Magnetization curves of an Ising model on the honeycomb lattice, with J₁, J₃, J₄ and J₅

The infinite honeycomb lattice consists of the integer points (x, y) with x − y not divisible by 3, with metric R² = x² + xy + y². Each site has a spin σ = ±1, and H = Σ J σᵢσⱼ, counting each pair once, with couplings labelled by symmetry class.

class | R² | example | pairs per site
1 | 1 | (1,0) to (0,1) | 3/2
3 | 4 | (−1,0) to (1,0) | 3/2
4 | 7 | (−2,0) to (0,1) | 3
5 | 9 | (−2,0) to (1,0) | 3

Bound the least energy per site E₀ at each magnetization M from 0 to 1, for (J₁, J₃, J₄, J₅) = (5, −2, 1, 2), (8, 3, −5, 6) and (5, 2, 1, 2).

With spatial averages M = ⟨σ⟩ and C = ⟨σᵢσⱼ⟩, the energy per site is E = (3/2)J₁C₁ + (3/2)J₃C₃ + 3J₄C₄ + 3J₅C₅. An inequality that holds in every state of a small cluster can be averaged over all the cluster's symmetry images. That makes it a linear constraint on these moments in any configuration, periodic or not. Below, a, b, c, … are the values on a cluster's sites, in order, and brackets give the classes of their pairs. Coexisting domains of two structures attain the chord between their points (M, E). Kanamori's method proves a chord to be E₀ by writing E minus the chord as a sum of nonnegative terms.

For (5, −2, 1, 2), E = (15/2)C₁ − 3C₃ + 3C₄ + 6C₅. A search of periodic cells suggests these structures, with moments (M, C₁, C₃, C₄, C₅):
I: σ = −1 only where x + y ≡ 0 mod 2 (4-site cell); (0, −1/3, 1, −1/3, −1/3); E = −17/2
II: σ = −1 only at (0,−1), (5,0), (0,1), (2,1), (1,3), (1,5), with periods (3,3), (−3,6) (18-site 3×3 cell); (1/3, −1/3, 5/9, 1/9, −1/3); E = −35/6
III: σ = −1 only at (0,1), (2,1), with periods (2,2), (−2,4) (8-site 2×2 cell); (1/2, 0, 1, 0, 0); E = −3
IV: σ = +1 everywhere; (1, 1, 1, 1, 1); E = 27/2

On the triangle a (−1,0), b (2,0), c (0,2) [bc in class 3; ac in 4; ab in 5], ⟨(a+b−c)²⟩ = 3 − 2C₃ − 2C₄ + 2C₅ ≥ 1, as the sum is odd, so L₁ = 1 − C₃ − C₄ + C₅ ≥ 0.
On the equilateral triangle a (0,1), b (3,1), c (0,4) [all pairs in class 5], (a+b+c)² ≥ 1 gives L₂ = 1 + 3C₅ ≥ 0.
On a (1,0), b (2,0), c (−1,1), d (0,1), e (2,1), f (0,2) [ab, ad, be, cd, df in 1; ac, ae, af, bd, cf, ef in a further class 2, with R² = 3; bf, de in 3; bc in 4; ce in 5], ⟨(a−b+c+2d−e+2f−1)²⟩ = 13 − 8M + 16C₁ − 8C₃ − 2C₄ − 2C₅ ≥ 1, so L₃ = 6 − 4M + 8C₁ − 4C₃ − C₄ − C₅ ≥ 0.
On a (1,0), b (0,1), c (2,1), d (3,1), e (0,2), add these lines, whose means follow the arrows:
  −2(a + b + d + e) → −8M
  3(ab + be) → 6C₁
  −2bc → −2C₃
  2(ad + de) → 4C₄
  2bd → 2C₅
  2ae − (ac + ce) → 0, in class 2
Over 2⁵ states the least sum is −6, so L₄ = 3 − 4M + 3C₁ − C₃ + 2C₄ + C₅ ≥ 0.
Chord I–II is exact, as E − (8M − 17/2) = (1/10)L₁ + (3/2)L₂ + (3/10)L₃ + (17/10)L₄ ≥ 0.
On (−2,0), (1,0) [in class 5], L₅ = ⟨(1−a)(1−b)⟩ = 1 − 2M + C₅ ≥ 0.
Chord II–III is exact, as E − (17M − 23/2) = (1/10)L₁ + (3/10)L₃ + (17/10)L₄ + (9/2)L₅ ≥ 0.
On (−2,0), (0,1) [in class 4], L₆ = ⟨(1−a)(1−b)⟩ = 1 − 2M + C₄ ≥ 0.
On (1,0), (0,1) [in class 1], L₇ = ⟨(1−a)(1−b)⟩ = 1 − 2M + C₁ ≥ 0.
Chord III–IV is exact, as E − (33M − 39/2) = 6L₅ + 3L₆ + (15/2)L₇ + 3(1 − C₃) ≥ 0.

So in a field, with energy E − hM, M = 0 for 0 < h < 8, M = 1/3 for 8 < h < 17, M = 1/2 for 17 < h < 33 and M = 1 for h > 33. A linear program at fixed M also bounds E₀, starting from the range that the one-site moment leaves each term alone (Fréchet's inequalities). The table gives its bound at the M of I, II and III as larger clusters are admitted, and the worst gap there, relative to the 17/2 by which I beats a random arrangement with the same M, which has E = 0.

M | 0 | 1/3 | 1/2 | gap
each term alone (Fréchet) | −39/2 | −17/2 | −3 | 129%
plus L on ≤ 3 sites | −31/2 | −17/2 | −3 | 82%
plus L on ≤ 5 sites | −19/2 | −35/6 | −3 | 12%
plus L on ≤ 6 sites | −17/2 | −35/6 | −3 | 0

For (8, 3, −5, 6), E = 12C₁ + (9/2)C₃ − 15C₄ + 18C₅. The candidates are:
V: σ = −1 only at (0,−1), (2,0), (−1,1), (0,1), (1,2), (1,3), with periods (3,−3), (3,3) (12-site cell); (0, −5/9, −1/9, 1/3, −1/3); E = −109/6
VI: σ = −1 only where x − y ≡ 1, 5 mod 9 (6-site cell); (1/3, −1/3, 1/9, 5/9, −1/3); E = −107/6
IV: M = 1, E = 39/2

On a (0,−2), b (2,−2), c (0,−1), d (1,−1), e (−2,0), f (−1,0), g (1,0), k (2,0), l (−1,1), m (0,1), o (−2,2), p (0,2), add:
  −2(c + d + f + g + l + m) → −12M
  4(ac + bd + ef + gk + lo + mp) + 2(cd + cf + dg + fl + gm + lm) → 36C₁
  10(cm + dl + fg) − 2(ab + ae + bk + eo + kp + op) → 18C₃
  −3(ag + al + bf + bm + ck + co + de + dp + em + fp + go + kl) → −36C₄
  4(am + bl + cp + do + eg + fk) → 24C₅
  2(cg + cl + df + dm + fm + gl) − (ad + af + bc + bg + ce + dk + el + fo + gp + km + lp + mo) → 0, in class 2
Over 2¹² states the least sum is −42, so L₈ = 7 − 2M + 6C₁ + 3C₃ − 6C₄ + 4C₅ ≥ 0.
On a (3,−1), b (1,0), c (2,0), d (4,0), e (0,1), f (3,1), g (0,2), k (3,2), l (−1,3), m (1,3), o (2,3), p (0,4), add:
  6(bc + be + eg + fk + ko + mo) → 36C₁
  4(cg + fm) + af + cd + gp + lm → 12C₃
  −4(ae + bl + cm + do + fg + kp) − 6(bf + ck + em + go) → −48C₄
  3(ak + bd + ep + lo) − (ag + cl + dm + fp) − 3(bm + co + ef + gk) → −4C₅
  4(bg + ce + fo + km) − (ab + dk + el + op) − 6(cf + gm) → 0, in class 2
  3(am + cp + dg + fl) − 6(bk + eo) → 0, in a further class 6, with R² = 12
  3(ao + bp + de + kl) − 6(bo + ek) → 0, in a further class 7, with R² = 13
Over 2¹² states the least sum is −36, so L₉ = 9 + 9C₁ + 3C₃ − 12C₄ − C₅ ≥ 0.
Chord V–VI is exact, as E − (M − 109/6) = (17/3)L₂ + (1/2)L₈ + L₉ ≥ 0.
On a (1,0), b (2,0), c (3,1), d (0,2) [ab in 1; ad, bc in 2; bd in 3; ac, cd in 4], ⟨(a+b−c+d−1)²⟩ = 5 − 4M + 2C₁ + 2C₃ − 4C₄ ≥ 1, so L₁₀ = 2 − 2M + C₁ + C₃ − 2C₄ ≥ 0.
Chord VI–IV is exact, as E − (56M − 73/2) = 2L₁ + 16L₅ + (11/2)L₇ + (13/2)L₁₀ ≥ 0.
So M = 0 for 0 < h < 1, M = 1/3 for 1 < h < 56 and M = 1 for h > 56.

For (5, 2, 1, 2), E = (15/2)C₁ + 3C₃ + 3C₄ + 6C₅. The candidates are:
VII: σ = −1 only where x − y ≡ 2 mod 3 (2-site cell); (0, −1, −1, −1, 1); E = −15/2
VIII: σ = −1 only at (0,−4), (−2,−3), (1,−3), (−1,−2), (2,−2), (−3,−1), (0,−1), (4,−1), (9,−1), (−5,0), (−2,0), (2,0), (5,0), (7,0), (10,0), (−4,1), (0,1), (3,1), (8,1), (−6,2), (−2,2), (1,2), (4,2), (6,2), (−4,3), (−1,3), (2,3), (7,3), (−3,4), (0,4), (3,4), (5,4), (−2,5), (1,5), (−1,6), (2,6), (4,6), (0,7), (1,8), (3,8), with periods (−5,10), (11,5) (90-site cell); (1/9, −7/9, −53/135, −53/135, 31/135); E = −613/90
IX: σ = −1 only where x − y ≡ 1, 4, 8, 11 mod 15 (10-site cell); (1/5, −3/5, −1/3, −1/15, −1/15); E = −61/10
X: σ = −1 only where x − y ≡ 1, 4, 11, 14 mod 18 (12-site cell); (1/3, −1/3, −1/3, −1/9, 1/9); E = −19/6
XI: σ = −1 only where x − y ≡ 1, 8 mod 12 (8-site cell); (1/2, 0, 0, 1/3, 0); E = 1
XII: σ = −1 only where x − y ≡ 1, 8 mod 15 (10-site cell); (3/5, 1/5, 1/5, 1/5, 1/5); E = 39/10
IV: M = 1, E = 39/2

On (−2,0), (1,0), (0,1) [bc in 1; ac in 4; ab in 5], (a+b+c)² ≥ 1 gives L₁₁ = 1 + C₁ + C₄ + C₅ ≥ 0.
On (−1,0), (1,0), (2,0) [bc in 1; ab in 3; ac in 5], (a+b+c)² ≥ 1 gives L₁₂ = 1 + C₁ + C₃ + C₅ ≥ 0.
On a (0,−2), b (−2,0), c (1,0), d (0,1) [cd in 1; ab in 3; ac, bd in 4; ad, bc in 5], ⟨(a+b+c+d−1)²⟩ = 5 − 8M + 2C₁ + 2C₃ + 4C₄ + 4C₅ ≥ 1, so L₁₃ = 2 − 4M + C₁ + C₃ + 2C₄ + 2C₅ ≥ 0.
On a (2,−3), b (0,−2), c (2,−2), d (0,−1), e (1,−1), f (3,−1), g (4,−1), k (1,0), l (2,0), m (−1,1), o (0,1), p (2,1), r (3,1), s (−2,2), t (0,2), u (−1,3), add:
  −(a + b + g + r + s + u) − 2(c + d + f + k + m + p + t) − 4(e + l + o) → −32M
  3(ac + bd + fg + ms + pr + tu) + 2(ce + de + ek + fl + kl + ko + lp + mo + ot) → 36C₁
  2(cl + do + ef + em + lt + op) − (ad + bc + fr + gp + mu + st) → 6C₃
  2(af + bm + cg + ds + pu + rt) → 12C₄
  2(al + bo + cm + cp + df + dt + eg + es + ft + lu + mp + or) → 24C₅
  2(el + eo + lo) + ae + be + gl + lr + os + ou − 2(ab + cd + fp + gr + mt + su) → 0, in class 2
  2(ag + bs + ru) − 2(ct + dp + fm) → 0, in class 6
Over 2¹⁶ states the least sum is −34, so L₁₄ = 17 − 16M + 18C₁ + 3C₃ + 6C₄ + 12C₅ ≥ 0.
Chord VII–VIII is not proved: E − ((31/5)M − 857/110) = (117/110)L₇ + (69/55)L₁₁ + (117/55)L₁₂ + (24/55)L₁₃ + (8/55)L₁₄ ≥ 0 falls 16/55 short, at moments (1/11, −9/11, −5/11, −5/11, 3/11) for which no structure was found.
Chord VIII–IX is not proved: E − (8M − 175/22) = (9/11)L₇ + (3/11)L₁₁ + (18/11)L₁₂ + (15/22)L₁₃ + (5/22)L₁₄ ≥ 0 falls 14/55 short.
On a (0,−1), b (1,−1), c (3,−1), d (1,0), e (2,0), f (0,1), g (0,2), add:
  d − 4(b + e + f) − 7(a + c + g) → −32M
  2(ab + ce + fg) → 6C₁
  2(af + bc + eg) → 6C₃
  2(ae + bg + cf) → 6C₄
  4(ac + ag + cg) → 12C₅
  be + bf + ef − (ad + cd + dg) → 0, in class 2
Over 2⁷ states the least sum is −14, so L₁₅ = 7 − 16M + 3C₁ + 3C₃ + 3C₄ + 6C₅ ≥ 0.
On the sites of L₉, add:
  −4(a + d + l + p) − 7(b + e + k + o) − 12(c + f + g + m) → −92M
  4(bc + eg + fk + mo) + 2(ac + df + gl + mp) + be + ko → 26C₁
  2(af + cd + cg + fm + gp + lm) → 12C₃
  4(cm + fg) + 3(bf + ck + em + go) → 20C₄
  4(bm + co + ef + gk) + 2(ag + ak + bd + cl + dm + ep + fp + lo) → 32C₅
  2(cf + gm) − (bg + ce + fo + km) → 0, in class 2
Over 2¹² states the least sum is −42, so L₁₆ = 21 − 46M + 13C₁ + 6C₃ + 10C₄ + 16C₅ ≥ 0.
On a (2,−2), b (3,−2), c (0,−1), d (1,−1), e (3,−1), f (−1,0), g (1,0), k (2,0), l (−1,1), m (0,1), o (2,1), p (0,2), r (1,2), add:
  −2(a + b + c + e + f + l + o + p + r) − 4(d + k + m) − 6g → −36M
  2(dg + gk + gm) + ad + cd + ek + ko + lm + mp → 12C₁
  2(bg + fg + gr) + ak + cm + de + dl + kp + mo → 12C₃
  am + ck + do + dp + em + kl → 6C₄
  3(al + ao + ce + cp + ep + lo) → 18C₅
  2(dk + dm + km) + ag + cg + eg + gl + go + gp − 2(ac + ae + cl + eo + lp + op) → 0, in class 2
  2(bf + br + fr) − 2(ap + co + el) → 0, in class 6
Over 2¹³ states the least sum is −20, so L₁₇ = 10 − 18M + 6C₁ + 6C₃ + 3C₄ + 9C₅ ≥ 0.
Chord IX–X is not proved: E − (22M − 149/14) = (27/8)L₇ + (1/4)L₁₅ + (9/56)L₁₆ + (3/14)L₁₇ ≥ 0 falls 1/7 short, at moments (2/7, −3/7, −3/7, −1/21, 1/21) for which no structure was found.
Chord X–XI is exact, as E − (25M − 23/2) = (9/2)L₇ + L₁₅ ≥ 0.
On the sites of L₁₅, add:
  d − 3(b + e + f) − 4(a + c + g) → −20M
  ab + ce + fg → 3C₁
  af + bc + eg → 3C₃
  ae + bg + cf → 3C₄
  2(ac + ag + cg) → 6C₅
  be + bf + ef − (ad + cd + dg) → 0, in class 2
Over 2⁷ states the least sum is −9, so L₁₈ = 9 − 20M + 3C₁ + 3C₃ + 3C₄ + 6C₅ ≥ 0.
Chord XI–XII is exact, as E − (29M − 27/2) = (9/2)L₇ + L₁₈ ≥ 0.
On (−1,0), (1,0) [in class 3], L₁₉ = ⟨(1−a)(1−b)⟩ = 1 − 2M + C₃ ≥ 0.
Chord XII–IV is exact, as E − (39M − 39/2) = 6L₅ + 3L₆ + (15/2)L₇ + 3L₁₉ ≥ 0.
So M = 1/2 for 25 < h < 29, M = 3/5 for 29 < h < 39 and M = 1 for h > 39. This leaves out the structures next to an unproved chord. At M = 0 the linear program's bound, with Fréchet's inequalities always kept, drops from −15/2 to −47/6 without L₁₁ and −123/14 without L₁₂. No other single L matters there.

The searches whose results were kept took 4 s.